Lowest level of a polyomino of 19 squares with free, attractive and repulsive walls

· · · A B
C D E F G
H I J K L
M N O P ·
Q · R S ·

In the union of these 19 unit squares, a particle has the energy ∫|∇ψ|² + ∮αψ², so that ∂ψ/∂n + αψ = 0 on the boundary. Here α = 5 along the bottom of Q; α = −0.5 along the top of AB; and α = 0 (free, or Neumann) on every other wall. Bound the lowest eigenvalue λ, in the continuum, and decide its sign. Also bound s = ∫ψ² over the wall with α = −0.5, for the normalized ground state.

Bounds are rounded outwards (lower ones down, upper ones up). Gaps and the bounds on s come from the printed numbers.

A constant ψ gives λ ≤ (5×1 − 0.5×2)/19 = 4/19. Along a straight run of squares, the energy per unit probability is at least the lowest level of an interval with the same length and end coefficients.

direction | runs | length | α at the ends | level ≥
along x | AB, RS | 2 | 0, 0 | 0
along x | CDEFG, HIJKL | 5 | 0, 0 | 0
along x | MNOP | 4 | 0, 0 | 0
along x | Q | 1 | 0, 0 | 0
along y | AFKPS | 5 | −0.5, 0 | −0.2565
along y | BGL | 3 | −0.5, 0 | −0.2923
along y | CHMQ | 4 | 0, 5 | 0.1399
along y | DIN | 3 | 0, 0 | 0
along y | EJOR | 4 | 0, 0 | 0

No square's two runs are cheaper than B's, so slicing gives λ ≥ −0.2923.

From above, try a piecewise bilinear ψ with these corner values:

 ·  ·  · 19 19 20
 3  3  4  9 12 12
 2  3  4  6  7  8
 2  2  3  4  5  6
 1  2  3  3  3  ·
 0  0  3  3  3  ·

Summed over A to S, ∫|∇ψ|² = (456 + 340 + 4 + 6 + 96 + 124 + 124 + 4 + 12 + 28 + 30 + 30 + 4 + 6 + 4 + 16 + 16 + 0 + 0)/6 = 650/3 and ∫ψ² = (8058 + 9100 + 274 + 444 + 1236 + 2662 + 3484 + 184 + 330 + 664 + 1104 + 1536 + 112 + 228 + 382 + 514 + 28 + 324 + 324)/36 = 7747/9. The integral of ψ² is 2224/3 where α = −0.5 and 0 where α = 5. So λ ≤ −1386/7747 ≤ −0.1789.

Hersch's method gives each shared edge its own number p, and adds p∫ψ² over that edge to the energy on one side and −p∫ψ² on the other, which changes nothing in total. Each square then separates into intervals with these Robin coefficients at their ends (α at walls), and λ is at least the lowest square's level. The table gives each interval's two coefficients and its ground state, with rounded constants and coordinates measured within the square, and adds up the exact levels, each rounded down.

square | x ends: ground state | y ends: ground state | level ≥
A | (0, −0.051): cosh(0.228x) | (0.683, −0.5): sinh(0.387y + 0.64) | −0.0519 − 0.1495 = −0.2014
B | (0.051, 0): cos(0.224(1−x)) | (0.498, −0.5): cosh(0.501y + 2.9) | 0.0501 − 0.2512 = −0.2011
C | (0, −0.286): cosh(0.562x) | (0.119, 0): cos(0.338(1−y)) | −0.3155 + 0.1144 = −0.2011
D | (0.286, −0.478): cosh(0.592x + 0.53) | (0.158, 0): cos(0.387(1−y)) | −0.3507 + 0.1500 = −0.2007
E | (0.478, −0.66): cosh(0.727x + 0.79) | (0.369, 0): cos(0.573(1−y)) | −0.5285 + 0.3277 = −0.2008
F | (0.66, −0.099): cos(0.645x − 0.80) | (0.393, −0.683): cosh(0.785y + 0.55) | 0.4156 − 0.6157 = −0.2001
G | (0.099, 0): cos(0.310(1−x)) | (0.416, −0.498): cosh(0.545y + 1.0) | 0.0958 − 0.2972 = −0.2014
H | (0, −0.274): cosh(0.549x) | (0.254, −0.119): cos(0.317y − 0.68) | −0.3010 + 0.1002 = −0.2008
I | (0.274, −0.405): cosh(0.503x + 0.61) | (0.252, −0.158): cos(0.229y − 0.83) | −0.2529 + 0.0525 = −0.2004
J | (0.405, −0.298): sinh(0.115x + 0.29) | (0.294, −0.369): cosh(0.434y + 0.83) | −0.0133 − 0.1882 = −0.2015
K | (0.298, −0.309): cosh(0.322x + 1.6) | (0.482, −0.393): sinh(0.312y + 0.77) | −0.1035 − 0.0976 = −0.2011
L | (0.309, 0): cos(0.529(1−x)) | (0, −0.416): cosh(0.693y) | 0.2796 − 0.4807 = −0.2011
M | (0, −0.466): cosh(0.740x) | (0.912, −0.254): sin(0.590y + 0.57) | −0.5482 + 0.3481 = −0.2001
N | (0.466, −0.264): sin(0.272x + 0.53) | (0, −0.252): cosh(0.524y) | 0.0739 − 0.2747 = −0.2008
O | (0.264, −0.196): sin(0.126x + 0.45) | (0.127, −0.294): cosh(0.465y + 0.28) | 0.0158 − 0.2163 = −0.2005
P | (0.196, 0): cos(0.429(1−x)) | (0.245, −0.482): cosh(0.620y + 0.42) | 0.1838 − 0.3848 = −0.2010
Q | (0, 0): 1 | (5, −0.912): sinh(0.449y + 0.090) | −0.2014
R | (0, −0.067): cosh(0.262x) | (0, −0.127): cosh(0.364y) | −0.0686 − 0.1326 = −0.2012
S | (0.067, 0): cos(0.256(1−x)) | (0, −0.245): cosh(0.516y) | 0.0655 − 0.2664 = −0.2009

Hence λ ≥ −0.2015, set by J. Subdividing tightens this. Each row below uses the optimal p on its grid for the lower bound, and Rayleigh–Ritz with piecewise biquadratic functions for the upper one. The best trial state's kinetic energy is 0.270. Graded parts grow as 1:3:5:… from both ends.

parts per side | numbers p | functions | lower | upper | gap/kinetic energy | time
1 | 27 | 99 | −0.2011 | −0.1935 | 2.8% | 10 ms
2 equal | 130 | 349 | −0.1978 | −0.1945 | 1.2% | 20 ms
4 graded | 564 | 1305 | −0.19595 | −0.19501 | 0.35% | 60 ms
8 graded | 2344 | 5041 | −0.19536 | −0.19510 | 0.096% | 0.2 s
16 graded | 9552 | 19809 | −0.195190 | −0.195125 | 0.024% | 1.1 s

The attraction pulls λ below zero, which the bilinear trial state is the first to prove.

If α = −0.5 is changed to β, the old ground state shows that the new level is at most −0.195125 + (β + 0.5)s.

β | lower | upper | hence
−0.75 | −0.50309 | −0.50290 | s ≤ 1.24
−0.55 | −0.24490 | −0.24476 | s ≤ 0.996
−0.45 | −0.15176 | −0.15166 | s ≥ 0.867
−0.25 | −0.035505 | −0.035468 | s ≥ 0.638

The best biquadratic trial state has s = 0.931.